Exactly solvable pieces for the SU(3) Heisenberg model on the simplex-decorated martini lattice, J = (1/2, 1/4, 1, 1/2, 1/2)

SU(3) spins, each with three colours, sit on the infinite martini lattice with every site replaced by a fully connected group of sites, one for each of its bonds. Its 2D cell has twelve sites (A1 to A3, B1 to B6, C1 to C3), and C2(0,−1) is C2 shifted by (0,−1) cells. Each cell's 18 bonds form five symmetry classes:
class 1, J₁ = 1/2: A1–B1, A1–B3, A2–B2, A2–B4, A3–B5, A3–B6 (making three-site paths)
class 2, J₂ = 1/4: B1–B3, B2–B4, B5–B6 (making dimers)
class 3, J₃ = 1: C1–C2, C1–C3, C2–C3 (making triangles)
class 4, J₄ = 1/2: B1–B2, B3–B5, B4–B6 (making dimers)
class 5, J₅ = 1/2: A1–C2(0,−1), A2–C1, A3–C3(−1,0) (making dimers)
H = Σ J Pᵢⱼ counts each bond once, and Pᵢⱼ swaps two sites' colours. Bound the ground-state energy per site, e.

Decimal bounds are rounded outwards (lower ones down, upper ones up). Gaps and percentages come from the printed numbers.

Let pₖ be the mean of ⟨P⟩ over class k. The classes have 1/2, 1/4, 1/4, 1/4 and 1/4 bonds per site, so e = (1/4)p₁ + (1/16)p₂ + (1/4)p₃ + (1/8)p₄ + (1/8)p₅. An operator inequality on a small piece, averaged over its symmetry copies, constrains p₁, p₂, p₃, p₄ and p₅ in any state. Minimizing e under such constraints gives a lower bound. A piece's sites are numbered as listed. The sum C of all swaps within a set equals Σ (column − row) over the boxes of its Young diagram, which has at most three rows, and subsets' diagrams combine by the Littlewood–Richardson rule. Diagrams are given by row lengths, in the order of the C terms.

Single bonds allow −1 ≤ p₁, p₂, p₃, p₄, p₅ ≤ 1, so e ≥ −13/16, with the optimum p = (−1, −1, −1, −1, −1).

Stars.
(a) On the three-arm star {A1, B1, B3, C2(0,−1)}, P₁₂+P₁₃+P₁₄ = C(1…4) − C(2…4) has minimum −2, at [2,1,1] [2,1] (C = −2, 0), and next −1, at [3,1] [3] (C = 2, 3). Its bonds 1–2, 1–3 (class 1) and 1–4 (class 5) give 2p₁ + p₅ ≥ −2, which the last optimum's −3 violates.
(b) The three-arm star {B1, A1, B2, B3} has the levels of (a). Its bonds 1–2 (class 1), 1–4 (class 2) and 1–3 (class 4) give p₁ + p₂ + p₄ ≥ −2, which the last optimum's −3 violates.
(c) The three-arm star {C1, A2, C2, C3} has the levels of (a). Its bonds 1–3, 1–4 (class 3) and 1–2 (class 5) give 2p₃ + p₅ ≥ −2, which the last optimum's −3 violates.
By p₃ ≥ −1, p₄ ≥ −1, (a), (b) and (c), e = (3/16)p₃ + (1/16)p₄ + (3/32)(2p₁ + p₅) + (1/16)(p₁ + p₂ + p₄) + (1/32)(2p₃ + p₅) ≥ −3/16 − 1/16 − 3/16 − 1/8 − 1/16 = −5/8, now at p = (−1, 0, −1, −1, 0).

Simplices gain nothing, as p = (−1, 0, −1, −1, 0) still satisfies both inequalities kept for these pieces: 2p₁ + p₂ ≥ −3, from equal weights on the triangle {A1, B1, B3}; and 3p₃ ≥ −3, from equal weights on the triangle {C1, C2, C3}.

Pieces with weighted inner bonds.
(d) On the triangle {A1, B1, B3}, 2(P₁₂+P₁₃) − P₂₃ = 2C(1…3) − 3C(2,3) has minimum −3, at [1³] [1,1] (C = −3, −1) and [2,1] [2] (C = 0, 1), and next 3, for example at [2,1] [1,1] (C = 0, −1). Its bonds 1–2, 1–3 (class 1) and 2–3 (class 2), counted with their weights, give 4p₁ − p₂ ≥ −3, which the last optimum's −4 violates.
By p₄ ≥ −1, (b), (c) and (d), e = (1/40)p₄ + (1/10)(p₁ + p₂ + p₄) + (1/8)(2p₃ + p₅) + (3/80)(4p₁ − p₂) ≥ −1/40 − 1/5 − 1/4 − 9/80 = −47/80, now at p = (−4/5, −1/5, −4/5, −1, −2/5).

Trial states give upper bounds.
A group of n sites, antisymmetrized in n colours, has P = −1 inside. Between groups of n and m sites with s colours in common, ⟨P⟩ = s/(nm).
Colour {A1, B1, B3} with 1,2,3, {A2, B2, B4} with 1,2,3, {A3, B5, B6} with 1,2,3 and {C1, C2, C3} with 1,2,3, and repeat in every cell. Then p₁ = −1, p₂ = −1, p₃ = −1, p₄ = 1/3 and p₅ = 1/3, so e ≤ −23/48 < −0.4791.
Random colours have e = 13/48, and the trial state gains 3/4 on that.

Each row keeps the pieces above it, except in the last column. Gaps run from the exact fractions above to the −23/48 of the trial state, relative to that gain.
pieces added | inequalities kept for these pieces (the strongest for each left side) | e ≥ | gap | e ≥ from these and single bonds
single bonds | 10 | −0.8125 | 44% | −0.8125
stars | 10 | −0.6250 | 19% | −0.6250
simplices | 2 | −0.6250 | 19% | −0.8125
pieces with weighted inner bonds | 9 | −0.5875 | 14% | −0.8125
Of the inequalities kept in all rows together, 15 aren't printed above, as no bound in the table needs them.

So −0.5875 ≤ e ≤ −0.4791. The trial state leaves slack 4/3 in p₄ ≥ −1, 1/3 in (b), 1/3 in (c) and 0 in (d). Multiplied by 1/40, 1/10, 1/8 and 3/80, that is 31%, 31%, 38% and 0% of the gap of 13/120. With e ≤ −23/48, single bonds and the lettered inequalities force p₁ ≤ −0.222; p₂ ≤ 0.667; p₃ ≤ −0.291; p₄ ≤ 0.667; p₅ ≤ 0.867. Separable pairs have p₁ ≥ 0 and p₃ ≥ 0, so there are entangled bonds in classes 1 and 3.

Varying J₁ alone needs no new inequality. The bound is then a broken line:
J₁ | optimal p | e ≥
0 to 1/8 | (0, −1, −1/2, −1, −1) | −7/16
1/8 to 3/4 | (−4/5, −1/5, −4/5, −1, −2/5) | −31/80 − (2/5)J₁
3/4 to 2 | (−1, −1, −1, 0, 0) | −5/16 − (1/2)J₁